Order of two Bloch levels at S in an orthorhombic lattice with space group Pbcn

A particle in the infinite continuum has H = −∇² + V, with

V = 0.2 C₁ + 0.5 C₂ + 0.2 C₃
C₁ = cos x cos y
C₂ = cos x sin y sin z
C₃ = sin x sin 2z

The coordinates are the phases bᵢ·r of the cell's reciprocal basis, so ∇² = ∂x² + 1.5∂y² + 0.5∂z², with energies in units of ħ²b₁²/2m. Reciprocal vectors G = (h, j, l) have integer entries, and |G|² = h² + 1.5j² + 0.5l².

At Bloch vector k = (1/2, 1/2, 0), sector A is odd under (x, y, z) → (x, −y, z + π) and (−x, −y, −z). Sector B is even under (−x, −y, −z), and odd under (x, −y, z + π). Bound their lowest levels, E_A and E_B, and Δ = E_B − E_A.

Bounds are rounded outwards (lower ones down, upper ones up). Percentages, and bounds on Δ for this V, come from the printed numbers.

Term by term V ≥ −(0.2×1 + 0.5×1 + 0.2×1) = −0.9, and subdividing the cell proves V ≥ v = −0.539.

Sector A has symmetrized waves of kinetic energy 0.625, 1.125, 1.125, …, of which 20 are needed.

function | kinetic energy t | mean square
f₁ = cos(x/2) sin(y/2) | 0.625 | 1/4
f₂ = sin(x/2 + z) cos(y/2) | 1.125 | 1/4
f₃ = sin(x/2 − z) cos(y/2) | 1.125 | 1/4
f₄ = cos(3x/2) sin(y/2) | 2.625 | 1/4
f₅ = cos(x/2 + 2z) sin(y/2) | 2.625 | 1/4
f₆ = cos(x/2 − 2z) sin(y/2) | 2.625 | 1/4
f₇ = sin(3x/2 + z) cos(y/2) | 3.125 | 1/4
f₈ = sin(3x/2 − z) cos(y/2) | 3.125 | 1/4
f₉ = cos(x/2) sin(3y/2) | 3.625 | 1/4
f₁₀ = sin(x/2 + z) cos(3y/2) | 4.125 | 1/4
f₁₁ = sin(x/2 − z) cos(3y/2) | 4.125 | 1/4
f₁₂ = cos(3x/2 + 2z) sin(y/2) | 4.625 | 1/4
f₁₃ = cos(3x/2 − 2z) sin(y/2) | 4.625 | 1/4
f₁₄ = sin(x/2 − 3z) cos(y/2) | 5.125 | 1/4
f₁₅ = cos(3x/2) sin(3y/2) | 5.625 | 1/4
f₁₆ = cos(x/2 − 2z) sin(3y/2) | 5.625 | 1/4
f₁₇ = sin(3x/2 + z) cos(3y/2) | 6.125 | 1/4
f₁₈ = sin(3x/2 − z) cos(3y/2) | 6.125 | 1/4
f₁₉ = sin(3x/2 + 3z) cos(y/2) | 7.125 | 1/4
f₂₀ = cos(3x/2 + 2z) sin(3y/2) | 7.625 | 1/4

C₁f₁ = −(1/4) f₁ − (1/4) f₄ + (1/4) f₉ + (1/4) f₁₅
C₂f₁ = (1/8) f₂ − (1/8) f₃ + (1/8) f₇ − (1/8) f₈ − (1/8) f₁₀ + (1/8) f₁₁ − (1/8) f₁₇ + (1/8) f₁₈
C₃f₁ = −(1/4) f₅ + (1/4) f₆ − (1/4) f₁₂ + (1/4) f₁₃
Vf₁ = −0.05 f₁ + 0.0625 f₂ − 0.0625 f₃ − 0.05 f₄ − 0.05 f₅ + 0.05 f₆ + 0.0625 f₇ − 0.0625 f₈ + 0.05 f₉ − 0.0625 f₁₀ + 0.0625 f₁₁ − 0.05 f₁₂ + 0.05 f₁₃ + 0.05 f₁₅ − 0.0625 f₁₇ + 0.0625 f₁₈
C₁f₂ = −(1/4) f₃ + (1/4) f₇ − (1/4) f₁₁ + (1/4) f₁₇
C₂f₂ = (1/8) f₁ + (1/8) f₄ − (1/8) f₆ + (1/8) f₉ − (1/8) f₁₂ + (1/8) f₁₅ − (1/8) f₁₆ − (1/8) f₂₀
C₃f₂ = (1/4) f₂ + (1/4) f₈ − (1/4) f₁₄ − (1/4) f₁₉
Vf₂ = 0.0625 f₁ + 0.05 f₂ − 0.05 f₃ + 0.0625 f₄ − 0.0625 f₆ + 0.05 f₇ + 0.05 f₈ + 0.0625 f₉ − 0.05 f₁₁ − 0.0625 f₁₂ − 0.05 f₁₄ + 0.0625 f₁₅ − 0.0625 f₁₆ + 0.05 f₁₇ − 0.05 f₁₉ − 0.0625 f₂₀

So f₁ has energy θ = 0.625 − 0.05 = 0.575, and squared couplings (after normalization) w₂ = 0.0625² = 1/256, w₃ = 0.0625² = 1/256, w₄ = 0.05² = 0.0025, w₅ = 0.05² = 0.0025, w₆ = 0.05² = 0.0025, w₇ = 0.0625² = 1/256, w₈ = 0.0625² = 1/256, w₉ = 0.05² = 0.0025, w₁₀ = 0.0625² = 1/256, w₁₁ = 0.0625² = 1/256, w₁₂ = 0.05² = 0.0025, w₁₃ = 0.05² = 0.0025, w₁₅ = 0.05² = 0.0025, w₁₇ = 0.0625² = 1/256 and w₁₈ = 0.0625² = 1/256. Orthogonal to f₁ and f₂, H ≥ t + v ≥ 1.125 − 0.539 = 0.586. So E = 0.5082 is a lower bound if the Schur complement of H − E on f₁ and f₂ is nonnegative. Each other function lowers that by at most the product of its couplings over t + v − E, which leaves 1/4 × [[a, b], [b, c]], with
a = 0.0668 − (1/256)/0.0778 − 0.0075/1.5778 − 0.0078125/2.0778 − 0.0025/2.5778 − 0.0078125/3.0778 − 0.005/3.5778 − 0.0025/4.5778 − 0.0078125/5.0778 ≥ 0.00108
c = 0.6668 − 0.0025/0.0778 − 0.0078125/1.5778 − 0.005/2.0778 − (1/256)/2.5778 − 0.0025/3.0778 − (1/256)/3.5778 − 0.0025/4.0778 − 0.0078125/4.5778 − 0.0025/5.0778 − 0.0025/6.0778 − (1/256)/6.5778 ≥ 0.62007
|b| = |0.0625 − 0.003125/0.0778 + 0.00625/1.5778 − 0.003125/2.5778 + 0.003125/3.0778 − 0.003125/3.5778 − 0.003125/4.5778 + 0.003125/5.0778| ≤ 0.02516
As a > 0 and ac ≥ b², E_A ≥ 0.5082. From above, f₁ + u f₂ has energy (0.575 + 0.125 u + 1.175 u²)/(1 + u²), and u = −0.1 gives E_A ≤ 0.5686.

Sector B starts at t = 0.625, 1.125, 1.125, …, of which 20 are needed.

function | t | mean square
g₁ = sin(x/2) sin(y/2) | 0.625 | 1/4
g₂ = cos(x/2 + z) cos(y/2) | 1.125 | 1/4
g₃ = cos(x/2 − z) cos(y/2) | 1.125 | 1/4
g₄ = sin(3x/2) sin(y/2) | 2.625 | 1/4
g₅ = sin(x/2 + 2z) sin(y/2) | 2.625 | 1/4
g₆ = sin(x/2 − 2z) sin(y/2) | 2.625 | 1/4
g₇ = cos(3x/2 + z) cos(y/2) | 3.125 | 1/4
g₈ = cos(3x/2 − z) cos(y/2) | 3.125 | 1/4
g₉ = sin(x/2) sin(3y/2) | 3.625 | 1/4
g₁₀ = cos(x/2 + z) cos(3y/2) | 4.125 | 1/4
g₁₁ = cos(x/2 − z) cos(3y/2) | 4.125 | 1/4
g₁₂ = sin(3x/2 + 2z) sin(y/2) | 4.625 | 1/4
g₁₃ = sin(3x/2 − 2z) sin(y/2) | 4.625 | 1/4
g₁₄ = cos(x/2 − 3z) cos(y/2) | 5.125 | 1/4
g₁₅ = sin(3x/2) sin(3y/2) | 5.625 | 1/4
g₁₆ = sin(x/2 − 2z) sin(3y/2) | 5.625 | 1/4
g₁₇ = cos(3x/2 + z) cos(3y/2) | 6.125 | 1/4
g₁₈ = cos(3x/2 − z) cos(3y/2) | 6.125 | 1/4
g₁₉ = cos(3x/2 + 3z) cos(y/2) | 7.125 | 1/4
g₂₀ = sin(3x/2 + 2z) sin(3y/2) | 7.625 | 1/4

C₁g₁ = (1/4) g₁ − (1/4) g₄ − (1/4) g₉ + (1/4) g₁₅
C₂g₁ = (1/8) g₂ − (1/8) g₃ − (1/8) g₇ + (1/8) g₈ − (1/8) g₁₀ + (1/8) g₁₁ + (1/8) g₁₇ − (1/8) g₁₈
C₃g₁ = (1/4) g₅ − (1/4) g₆ − (1/4) g₁₂ + (1/4) g₁₃
Vg₁ = 0.05 g₁ + 0.0625 g₂ − 0.0625 g₃ − 0.05 g₄ + 0.05 g₅ − 0.05 g₆ − 0.0625 g₇ + 0.0625 g₈ − 0.05 g₉ − 0.0625 g₁₀ + 0.0625 g₁₁ − 0.05 g₁₂ + 0.05 g₁₃ + 0.05 g₁₅ + 0.0625 g₁₇ − 0.0625 g₁₈
C₁g₂ = (1/4) g₃ + (1/4) g₇ + (1/4) g₁₁ + (1/4) g₁₇
C₂g₂ = (1/8) g₁ − (1/8) g₄ − (1/8) g₆ + (1/8) g₉ + (1/8) g₁₂ − (1/8) g₁₅ − (1/8) g₁₆ + (1/8) g₂₀
C₃g₂ = −(1/4) g₂ + (1/4) g₈ + (1/4) g₁₄ − (1/4) g₁₉
Vg₂ = 0.0625 g₁ − 0.05 g₂ + 0.05 g₃ − 0.0625 g₄ − 0.0625 g₆ + 0.05 g₇ + 0.05 g₈ + 0.0625 g₉ + 0.05 g₁₁ + 0.0625 g₁₂ + 0.05 g₁₄ − 0.0625 g₁₅ − 0.0625 g₁₆ + 0.05 g₁₇ − 0.05 g₁₉ + 0.0625 g₂₀

Here θ = 0.625 + 0.05 = 0.675, and w₂ = 0.0625² = 1/256, w₃ = 0.0625² = 1/256, w₄ = 0.05² = 0.0025, w₅ = 0.05² = 0.0025, w₆ = 0.05² = 0.0025, w₇ = 0.0625² = 1/256, w₈ = 0.0625² = 1/256, w₉ = 0.05² = 0.0025, w₁₀ = 0.0625² = 1/256, w₁₁ = 0.0625² = 1/256, w₁₂ = 0.05² = 0.0025, w₁₃ = 0.05² = 0.0025, w₁₅ = 0.05² = 0.0025, w₁₇ = 0.0625² = 1/256 and w₁₈ = 0.0625² = 1/256. Keeping g₁ and g₂, with E = 0.539 below 1.125 − 0.539:
a = 0.136 − (1/256)/0.047 − 0.0075/1.547 − 0.0078125/2.047 − 0.0025/2.547 − 0.0078125/3.047 − 0.005/3.547 − 0.0025/4.547 − 0.0078125/5.047 ≥ 0.0371
c = 0.536 − 0.0025/0.047 − 0.0078125/1.547 − 0.005/2.047 − (1/256)/2.547 − 0.0025/3.047 − (1/256)/3.547 − 0.0025/4.047 − 0.0078125/4.547 − 0.0025/5.047 − 0.0025/6.047 − (1/256)/6.547 ≥ 0.468
|b| = |0.0625 + 0.003125/0.047 − 0.00625/1.547 + 0.003125/2.547 − 0.003125/3.047 + 0.003125/3.547 + 0.003125/4.547 − 0.003125/5.047| ≤ 0.1261
As a > 0 and ac ≥ b², E_B ≥ 0.539. From above, g₁ + u g₂ has energy (0.675 + 0.125 u + 1.075 u²)/(1 + u²), and u = −0.15 gives E_B ≤ 0.666.

So far −0.0296 ≤ Δ ≤ 0.1578, which leaves the order open. Now let P project on a sector's n functions of least kinetic energy, listed above or not. Ritz's upper bound ignores the rest. Schur's lower bound keeps the couplings to them, but lowers V to −0.539 among them. Aronszajn's lowers W = V + 0.539 ≥ 0 to WP(PWP)⁻¹PW, and also bounds the second level, which Temple's inequality needs.

sector | n | Ritz (upper) | Schur | Aronszajn | Temple | (upper − best lower)/splitting | time
A | 1 | 0.575 | 0.483 | 0.492 | −3.857 | 89% | 4 ms
A | 3 | 0.563 | 0.546 | 0.546 | 0.476 | 18% | 4 ms
A | 8 | 0.5556 | 0.5482 | 0.5484 | 0.5003 | 7.7% | 5 ms
A | 18 | 0.5509 | 0.5490 | 0.5490 | 0.5320 | 2.0% | 5 ms
A | 41 | 0.5491808 | 0.5491767 | 0.5491767 | 0.5490894 | 0.0044% | 9 ms
A | 93 | 0.54917691 | 0.54917690 | 0.54917690 | 0.54917679 | 1.1×10⁻⁵% | 21 ms
B | 1 | 0.68 | 0.52 | 0.53 | no bound | 160% | 4 ms
B | 3 | 0.657 | 0.639 | 0.640 | 0.550 | 18% | 4 ms
B | 8 | 0.6493 | 0.6417 | 0.6418 | 0.5844 | 8.0% | 4 ms
B | 18 | 0.6439 | 0.6426 | 0.6426 | 0.6284 | 1.4% | 5 ms
B | 41 | 0.6427636 | 0.6427588 | 0.6427588 | 0.6426369 | 0.0051% | 8 ms
B | 93 | 0.64275906 | 0.64275904 | 0.64275904 | 0.64275887 | 2.1×10⁻⁵% | 19 ms

Hence 0.09358213 ≤ Δ ≤ 0.09358216, and A is lower. Among all the levels at this k (uncertified), E_A is shared by bands 1 and 2 and E_B is shared by bands 3 and 4.

First-order perturbation theory gives Δ = 0.1. Second order gives 0.575 − 0.0078125/0.5 − 0.0075/2 − 0.0078125/2.5 − 0.0025/3 − 0.0078125/3.5 − 0.005/4 − 0.0025/5 − 0.0078125/5.5 ≈ 0.54626 for A, which is provably too low, by about 3.1% of |Δ|. For B it gives 0.675 − 0.0078125/0.5 − 0.0075/2 − 0.0078125/2.5 − 0.0025/3 − 0.0078125/3.5 − 0.005/4 − 0.0025/5 − 0.0078125/5.5 ≈ 0.64626, which is provably too high, by about 3.7% of |Δ|.

By Hellmann–Feynman, ⟨C⟩ is a level's slope in that term's amplitude. The means in the converged states are uncertified, and the last column is proved.

term | mean in f₁ | in state A | in g₁ | in state B | Δ without the term
C₁ | −1/4 | −0.26 | 1/4 | 0.20 | [−0.000001, 0.000001]
C₂ | 0 | −0.08 | 0 | −0.10 | [0.0995, 0.0996]
C₃ | 0 | −0.04 | 0 | −0.04 | [0.0939, 0.0940]